3-state Potts model on the 1/5-depleted square lattice, with J₁, J₁′, J₂ and J₃

The infinite 1/5-depleted square lattice consists of the integer points (x, y) with x + 2y not divisible by 5, with metric R² = x² + y². Each site has one of 3 colours s, and H = Σ J δ(sᵢ, sⱼ), counting each pair once, with couplings labelled by symmetry class.

class | R² | example | pairs per site
1 | 1 | (1,0) to (2,0) | 1
1′ | 1 | (0,1) to (1,1) | 1/2
2 | 2 | (1,0) to (0,1), ends share no class-1 neighbours | 1
3 | 4 | (1,0) to (3,0), a site at its midpoint | 1

Bound the ground-state energy per site, E₀, for (J₁, J₁′, J₂, J₃) = (4, −1, −2, 3), (4, 3, −4, 3) and (2, −1, 1, −1).

With spatial averages P = ⟨δ(sᵢ, sⱼ)⟩, the energy per site is E = J₁P₁ + (1/2)J₁′P₁′ + J₂P₂ + J₃P₃. An inequality that holds in every state of a small cluster can be averaged over all the cluster's symmetry images. That makes it a linear constraint on these moments in any configuration, periodic or not. Below, a, b, c, … are the values on a cluster's sites, in order, and brackets give the classes of their pairs. Each step adds a constraint that the last optimum violates, and minimizes E again. The steps were picked from a wider search, with the final certificate known.

For (4, −1, −2, 3), E = 4P₁ − (1/2)P₁′ − 2P₂ + 3P₃. Term by term, E ≥ −5/2 at the moments (P₁, P₁′, P₂, P₃) = (0, 1, 1, 0).
On the right triangle a (1,0), b (0,1), c (1,1) [ac in class 1; bc in 1′; ab in 2], weights 1, −1, 1 give ⟨Σ N²⟩ = 3 + 2P₁ − 2P₁′ − 2P₂ ≥ 1, or L₁ = 1 + P₁ − P₁′ − P₂ ≥ 0. Here N is the total weight of the sites of one colour, and 3 integers with a given sum have the least Σ N² when as equal as possible. It was −1 at the last optimum; now linear programming gives E ≥ −2 at (0, 0, 1, 0).
On the right triangle a (1,0), b (0,1), c (2,1) [ab in 2; ac in a further class 2′, with R² = 2; bc in 3], weights −1, 1, 1 give ⟨Σ N²⟩ = 3 − 2P₂ + 2P₃ − 2P₂′ ≥ 1, or 1 − P₂ + P₃ − P₂′ ≥ 0. On the square a (1,0), b (2,0), c (1,1), d (2,1) [ab, ac, bd, cd in 1; ad, bc in 2′], unit weights give ⟨Σ N²⟩ = 4 + 8P₁ + 4P₂′ ≥ 4+1+1, or −1 + 4P₁ + 2P₂′ ≥ 0. Adding these two with weights 2 and 1 cancels P₂′ and leaves L₂ = 1 + 4P₁ − 2P₂ + 2P₃ ≥ 0. It was −1; now E ≥ −5/4 at (0, 1/2, 1/2, 0).
The certificate is E + 5/4 = (1/2)L₁ + (3/4)L₂ + (1/2)P₁ + (3/2)P₃, in which no term is negative. From above, a search of periodic cells suggests colour 1 where 3x + y ≡ 1, 4, 8, 12 mod 15; colour 2 for 3, 7, 11, 14; otherwise colour 3 (12-site cell). Per cell 0 of 12, 3 of 6, 6 of 12 and 0 of 12 pairs are alike, which matches the optimum, so E₀ = −5/4.
Relative to the ordering energy (a uniformly random configuration’s energy minus this one’s), 3/2 + 5/4 = 11/4, the gap went 45%, 27%, 0, and dropping one constraint reopens it to 9.1% (L₁) or 27% (L₂). For general couplings the multipliers are −J₁′/2 on L₁, (J₁′ − 2J₂)/4 on L₂, (2J₁ − J₁′ + 4J₂)/2 on P₁ and (2J₂ + 2J₃ − J₁′)/2 on P₃. Varying J₂ alone, the proof holds for −9/4 ≤ J₂ ≤ −1/2. Below −9/4 the structure is beaten by colour 1 at (0,−1), (−1,0), (1,0), (0,1); colour 2 at (1,1), (0,2), (2,2), (1,3); otherwise colour 3, with periods (4,−2), (2,4) (16-site cell), with moments (1/4, 1/4, 1, 0). Above −1/2 it is beaten by colour 1 where 2x − y ≡ 2, 3 mod 5; otherwise colour 2 (4-site cell), with moments (0, 1, 0, 0).

For (4, 3, −4, 3), E = 4P₁ + (3/2)P₁′ − 4P₂ + 3P₃. With L₁ and L₂, E ≥ −3 at (1/4, 0, 1, 0).
On a (1,0), b (2,0), c (0,1), d (1,1), e (2,1), with [ab] for δ(a, b), add these lines, whose means follow the arrows:
  [ab] + [be] + [de] − [ad] → 2P₁
  2[cd] → 2P₁′
  −2[ac] → −2P₂
  2[ce] → 2P₃
  [bd] − [ae] → 0, in class 2′
Over 3⁵ states the least sum is −1, so L₃ = 1 + 2P₁ + 2P₁′ − 2P₂ + 2P₃ ≥ 0. It was −1/2; now E ≥ −21/8 at (1/4, 1/4, 1, 0).
The certificate is E + 21/8 = (5/8)L₂ + (3/4)L₃ + (5/4)(1 − P₂) + (1/4)P₃. Take colour 1 at (0,−1), (−1,0), (1,0), (0,1); colour 2 at (1,1), (0,2), (2,2), (1,3); otherwise colour 3, with periods (4,−2), (2,4) (16-site cell). Per cell 4 of 16, 2 of 8, 16 of 16 and 0 of 16 pairs are alike, which matches the optimum, so E₀ = −21/8.
Relative to the ordering energy, 3/2 + 21/8 = 33/8, the gap went 9.1%, 0, and dropping one constraint reopens it to 9.1% (L₃). Dropping just L₂ costs nothing. The simpler choice of colour 1 where 3x + y ≡ 1, 3, 12, 14 mod 15; colour 2 for 2, 4, 6, 8; otherwise colour 3 (12-site cell) has moments (0, 0, 1, 1/2), so the certificate's nonzero term is P₃ = 1/2, and it lies (1/4)·(1/2) = 1/8 above the lower bound.

For (2, −1, 1, −1), E = 2P₁ − (1/2)P₁′ + P₂ − P₃. With L₁ to L₃, E ≥ −3/2 at (0, 1, 0, 1).
On (1,0), (2,0), (3,0) [ab in 1; bc in 1′; ac in 3], weights 1, 1, −1 give ⟨Σ N²⟩ = 3 + 2P₁ − 2P₁′ − 2P₃ ≥ 1, or L₄ = 1 + P₁ − P₁′ − P₃ ≥ 0. It was −1; now E ≥ −1 at (0, 0, 0, 1).
On (1,0), (0,1), (2,1) [ab in 2; ac in 2′; bc in 3], weights 1, 1, −1 give ⟨Σ N²⟩ = 3 + 2P₂ − 2P₃ − 2P₂′ ≥ 1, or 1 + P₂ − P₃ − P₂′ ≥ 0. On the square a (1,0), b (2,0), c (1,1), d (2,1) [ab, ac, bd, cd in 1; ad, bc in 2′], unit weights give ⟨Σ N²⟩ = 4 + 8P₁ + 4P₂′ ≥ 4+1+1, or −1 + 4P₁ + 2P₂′ ≥ 0. Adding these two with weights 2 and 1 cancels P₂′ and leaves L₅ = 1 + 4P₁ + 2P₂ − 2P₃ ≥ 0. It was −1; now E ≥ −3/4 at (0, 1/2, 0, 1/2).
The certificate is E + 3/4 = (1/2)L₄ + (1/4)L₅ + (1/2)P₁ + (1/2)P₂. Take colour 1 where 3x + y ≡ 1, 7, 8, 14 mod 15; colour 2 for 4, 6, 12, 13; otherwise colour 3 (12-site cell). Per cell 0 of 12, 3 of 6, 0 of 12 and 6 of 12 pairs are alike, which matches the optimum, so E₀ = −3/4.
Relative to the ordering energy, 1/2 + 3/4 = 5/4, the gap went 60%, 20%, 0, and dropping one constraint reopens it to 20% (L₄) or 20% (L₅). As P₁′ = 1/2 − L₄ + (1/2)L₅ − P₁ − P₂, any configuration within ε of E₀ has 1/2 − 2ε ≤ P₁′ ≤ 1/2 + 2ε.

The searches whose results were kept took 0.06 s, with candidate clusters and inequalities already listed.